Lower bounds from smaller clusters, for charges (+2, +2, −1, −1, −1) of masses (2, 2, 1, 1, 1)

Five point charges move in continuous three-dimensional space, with H = Σ pᵢ²/2mᵢ + Σᵢ<ⱼ qᵢqⱼ/rᵢⱼ and ħ = 1. Particles 1 to 5 have charges +2, +2, −1, −1, −1 and masses 2, 2, 1, 1, 1. E is the bottom of the spectrum, at zero total momentum. No exclusion principle is imposed, as if identical particles were bosons or all had different internal states. Labels such as 13 name groups of particles. Bound E by splitting H.

Bounds are rounded outwards (lower ones down, upper ones up). Gaps, and percentages of them, come from the printed numbers.

If H is split into pieces, E is at least the sum of their ground energies. An attraction −g/r with kinetic energy νk²/2, where the momentum k is conjugate to the separation, has the ground energy −g²/(2ν). An isolated pair has ν = 1/mᵢ + 1/mⱼ:
attracting pairs | g | ν | energy alone
13, 14, 15, 23, 24, 25 | 2 | 1.5 | −4/3

Drop the repulsions (12, 34, 35, 45) and divide each particle's kinetic energy equally among its attractions. Rounded down, the pairs get ν₁₃ = ν₁₄ = ν₁₅ = ν₂₃ = ν₂₄ = ν₂₅ = 2/3, so E ≥ −½[6 × 4/(2/3)] = −18.000. Tuning the shares was found to gain under 1%.

At zero total momentum p₁ can be eliminated, and any combination Σcₙpₙ with cⱼ − cᵢ = 1 (and c₁ = 0) is conjugate to the separation of i and j. A semidefinite program picks
k₁₃ = 0.413p₂ + p₃ + 0.284p₄ + 0.284p₅, ν₁₃ = 0.973
k₁₄ = 0.413p₂ + 0.284p₃ + p₄ + 0.284p₅, ν₁₄ = 0.973
k₁₅ = 0.413p₂ + 0.284p₃ + 0.284p₄ + p₅, ν₁₅ = 0.973
k₂₃ = −0.413p₂ + 0.587p₃ − 0.13p₄ − 0.13p₅, ν₂₃ = 0.973
k₂₄ = −0.413p₂ − 0.13p₃ + 0.587p₄ − 0.13p₅, ν₂₄ = 0.973
k₂₅ = −0.413p₂ − 0.13p₃ − 0.13p₄ + 0.587p₅, ν₂₅ = 0.973
To three decimals, Σνk² is 0.996p₂² + 1.498p₃² + 1.498p₄² + 1.498p₅² + 0.997p₂·p₃ + 0.997p₂·p₄ + 0.997p₂·p₅ + 0.998p₃·p₄ + 0.998p₃·p₅ + 0.998p₄·p₅, and twice the kinetic energy is p₂² + 1.5p₃² + 1.5p₄² + 1.5p₅² + p₂·p₃ + p₂·p₄ + p₂·p₅ + p₃·p₄ + p₃·p₅ + p₄·p₅. Unrounded, the latter minus the former is positive semidefinite. So E ≥ −½[6 × 4/0.973] ≥ −12.333.

A triple can also keep part of a repulsion. Each takes a positive part of the kinetic form, which fixes its three ν (rounded here, with their shares of the isolated values; the rest of each is spent in triples that lack that pair). Its energy is at least inf (hφ)/φ for its Hamiltonian h and any φ > 0 (Barta). Here log φ is a polynomial of 255 terms in compactified distances, and Bernstein expansions verify the infimum. With optimized shares:
134 (and likewise 135, 145, 234, 235, 245): potential −0.43/r₁₃ − 0.43/r₁₄ + 0.5/r₃₄, with ν₁₃ = 0.2761 (18%), ν₁₄ = 0.2761 (18%), ν₃₄ = 0.0290 (1.5%). Its pair 13 alone would have −0.3348, and the triple is above −0.3377.
123 (and likewise 124, 125): potential −1.14/r₁₃ − 1.14/r₂₃ + (4/3)/r₁₂, with ν₁₃ = 0.8144 (54%), ν₂₃ = 0.8144 (54%), ν₁₂ = 0.0184 (1.8%). Its pair 13 alone would have −0.7979, and the triple is above −0.8182.
So E ≥ −6 × 0.3377 − 3 × 0.8182 ≥ −4.481.

From above, 300 correlated Gaussians give E ≤ −3.540, in ball arithmetic. Relative to that energy:
pieces | E ≥ | gap | seconds
pairs, equal shares | −18.000 | 408% | –
pairs, mixed momenta | −12.333 | 248% | 0.04
triples | −4.481 | 27% | 71
Thus −4.481 ≤ E ≤ −3.540, from the row for triples. Triples close 89% of the gap that pairs leave.

The rest is uncertified. The triples' own trial energies add up to −4.454, so up to about 2.9% of their gap comes from bounding them, and the rest from the splitting. With the repulsions dropped, the best triples would give about −11.8. In the Gaussian state the repulsion is 2.25 (12) and 1.95 (34, 35, 45), or 48% of the pairs' gap of 8.793. Each triple's mean in that state exceeds its bound. The last column is the loss, relative to |E|, of the best splitting without that triple and its copies.
triple | mean | excess, over all copies | loss without it
134 (×6) | −0.2199 | 0.7068 | 56%
123 (×3) | −0.7402 | 0.2340 | 108%

The relaxations' optimal ⟨1/r⟩, beside the Gaussian state's:
pairs | coupling | pairs' optimum | triples' optimum | Gaussians
12 | +4 | dropped | 0.51 | 0.562
13, 14, 15, 23, 24, 25 | −2 | 2.06 | 1.0 | 0.940
34, 35, 45 | +1 | dropped | 0.41 | 0.651